Weighted clusters for the spin-1/2 XY model on the square-kagome lattice with centred triangles, J = (1, 1, 1, 1), Δ = 0

Spins 1/2 sit on the infinite square-kagome lattice with centred triangles. Its 2D cell has ten sites (A1, A2, B1 to B4, C1 to C4), and B3(0,−1) is B3 shifted by (0,−1) cells. Each cell's 24 bonds form four symmetry classes:
class 1, J₁ = 1: A1–B1, A1–B2, A1–B3(0,−1), A1–B4(0,−1), A2–B1(1,0), A2–B2, A2–B3, A2–B4(1,0) (making a connected net)
class 2, J₂ = 1: B1–B2, B1–B4, B2–B3, B3–B4 (making squares)
class 3, J₃ = 1: A1–C1, A1–C2(0,−1), A2–C3(1,0), A2–C4 (spokes, making three-site paths)
class 4, J₄ = 1: B1–C1, B1–C3, B2–C1, B2–C4, B3–C2, B3–C4, B4–C2, B4–C3 (spokes, making octagons)
H = Σ J (SˣᵢSˣⱼ + SʸᵢSʸⱼ + Δ SᶻᵢSᶻⱼ) counts each bond once, with Δ = 0 and ħ = 1. Bound the ground-state energy per site, e.

Bounds are rounded outwards (lower ones down, upper ones up), and a tiny safety margin can shift even round values. Gaps and percentages come from the printed numbers.

Let t₁, t₂, t₃, t₄ be the means of ⟨SˣSˣ + SʸSʸ⟩ over each class and z₁, z₂, z₃, z₄ those of ⟨SᶻSᶻ⟩ over each class. Then e = 0.8 t₁ + 0.4 t₂ + 0.4 t₃ + 0.8 t₄. One bond splits by its total Sᶻ, with levels −0.5, 0.5, 0. Term by term, e ≥ −(12/5) × 0.5 = −1.2000.

Any state bounds e from above. These repeat a unit along the given cell vectors, perhaps with commuting or disjoint gates on top, so that interval arithmetic can evaluate them on the infinite lattice.
optimized unit | repeated by | e ≤
ten unentangled spins | (1,0) (0,1) | −0.2 + 10⁻⁶
ten spins with 24 commuting gates exp(−iθSᶻSᶻ), one a bond, in local axes | (1,0) (0,1) | −0.2720
one 11-site and one 9-site cluster | (1,1) (1,−1) | −0.2792
one 11-site and one 9-site cluster joined by four 4-site gates | (1,1) (1,−1) | −0.2917

For Anderson's cluster bound, spread one cell's total couplings, 8 for t₁, 4 for t₂, 4 for t₃, 8 for t₄, 0 for z₁, 0 for z₂, 0 for z₃ and 0 for z₄, over the matching terms in a cluster, to make an operator W. Averaged over its symmetry copies, ⟨W⟩ = 10e in the ground state, so e ≥ λ/10 for its lowest eigenvalue λ. The weights can be tuned, and other terms added with weights that cancel over equivalent places, since neither changes that average. These are six of 50 clusters tried with tuned weights, each the best trade-off of bound and simplicity in its size range, except V, picked as a weaker contrast:
I, A1 with five of its six neighbours: A1, C1, B1, B2, C2(0,−1), B3(0,−1)
II, A1 with its six neighbours: A1, C1, C2(0,−1), B1, B2, B3(0,−1), B4(0,−1)
III, A1 with its six neighbours and three further sites: A1, C1, B1, B2, C2(0,−1), B3(0,−1), B4(0,−1), C3(0,−1), B1(0,−1), A2(−1,−1)
IV, A1 with its six neighbours and four further sites: A1, C1, B1, B2, C2(0,−1), B3(0,−1), B4(0,−1), C3(0,−1), B1(0,−1), A2(−1,−1), B2(0,−1)
V, a class-2 square with its eight neighbours: B1, B2, B3, B4, C1, C2, C3, C4, A1, A2, A1(0,1), A2(−1,0)
VI, C1 with its three neighbours and ten further sites: C1, A1, C2(0,−1), B1, B2, B3, B4, C2, C3, C4, A2, A2(−1,0), B3(0,−1), B4(0,−1)

The table has certified lower bounds on e, with the number of free weights in brackets. The gap is from a row's best bound to the best trial state's energy, relative to that energy's magnitude, 0.2917.
cluster | sites | bonds by class | equal weights | tuned weights | added pair terms | added four-site terms | gap | seconds
I | 6 | 3+1+2+3 | −0.4365 | −0.3680 (10) | −0.3667 (14) | −0.3538 (67) | 21% | 0.2
II | 7 | 4+2+2+4 | −0.3415 | none free | none free | none free | 17% | 0.1
III | 10 | 6+3+3+6 | −0.3491 | −0.3176 (28) | −0.3173 (44) | not run | 8.8% | 2
IV | 11 | 6+5+3+6 | −0.3986 | −0.3175 (32) | −0.3172 (64) | not run | 8.7% | 6
V | 12 | 8+4+4+8 | −0.3415 | none free | none free | not run | 17% | 0.3
VI | 14 | 8+5+4+10 | −0.3417 | −0.3154 (24) | −0.3151 (46) | not run | 8.0% | 27
On VI, tuned weights close 53% of the gap from −0.3417 and added pair terms 0.60%. The 11 sites of IV beat the 12 of V by 0.0243.

Number the sites of II from 1 to 7. Equal weights put 2 for t₁ on 1–4, 1–5, 1–6, 1–7; 2 for t₂ on 4–5, 6–7; 2 for t₃ on 1–2, 1–3; 2 for t₄ on 2–4, 2–5, 3–6, 3–7; 0 for z₁ on 1–4, 1–5, 1–6, 1–7; 0 for z₂ on 4–5, 6–7; 0 for z₃ on 1–2, 1–3; 0 for z₄ on 2–4, 2–5, 3–6, 3–7. For total Sᶻ = 1/2, 3/2, 5/2, 7/2, W's lowest levels are −3.4142, −2.5141, −1.6458, 0.0000. Interval Cholesky factorization proves W ≥ −3.4143, so e ≥ −0.3415.

The best lower bound is the table's entry for VI with added pair terms, whose certificate isn't printed. So −0.3151 ≤ e ≤ −0.2917, which is 0.0917 to 0.1151 below the unentangled state's −0.2. Diagonalizing 10 sites with periods (1,0) (0,1) gives an uncertified −0.2986.
uncertified mean | optimum of cluster VI | best trial state | difference × coefficient in e
t₁ | −0.1169 | −0.0309 | 0.0688
t₂ | −0.1062 | −0.2468 | −0.0562
t₃ | −0.1429 | −0.2743 | −0.0526
t₄ | −0.1522 | −0.0732 | 0.0632
z₁ | −0.0416 | −0.0071 | 0.0000
z₂ | −0.0361 | −0.0845 | 0.0000
z₃ | −0.0611 | −0.1023 | 0.0000
z₄ | −0.0650 | −0.0325 | 0.0000
The last column adds up to 0.0232, which differs from cluster VI's gap of 0.0234 owing to rounding.

Retuning cluster IV, without added terms, at other values of Δ gives these bounds, beside some of its uncertified means:
Δ | e ≥ | z₁ | z₂ | z₃ | z₄
−0.6 | −0.3601 | 0.25 | 0.25 | 0.25 | 0.25
−0.4 | −0.2739 | −0.03 | −0.02 | −0.03 | −0.04
−0.2 | −0.2934 | −0.03 | −0.04 | −0.06 | −0.06
0.2 | −0.3439 | −0.04 | −0.04 | −0.08 | −0.07
0.4 | −0.3715 | −0.04 | −0.04 | −0.08 | −0.08
0.8 | −0.4298 | −0.04 | −0.05 | −0.08 | −0.08
Used as a trial state at another Δ, the original ground state has energy e + (0.8 z₁ + 0.4 z₂ + 0.4 z₃ + 0.8 z₄)(Δ), which can't be below that row's bound. Since e ≤ −0.2917, Δ = 0.8 gives 0.8 z₁ + 0.4 z₂ + 0.4 z₃ + 0.8 z₄ ≥ (−0.4298 + 0.2917)/0.8 ≥ −0.173 and Δ = −0.4 gives 0.8 z₁ + 0.4 z₂ + 0.4 z₃ + 0.8 z₄ ≤ (−0.2739 + 0.2917)/(−0.4) ≤ −0.044.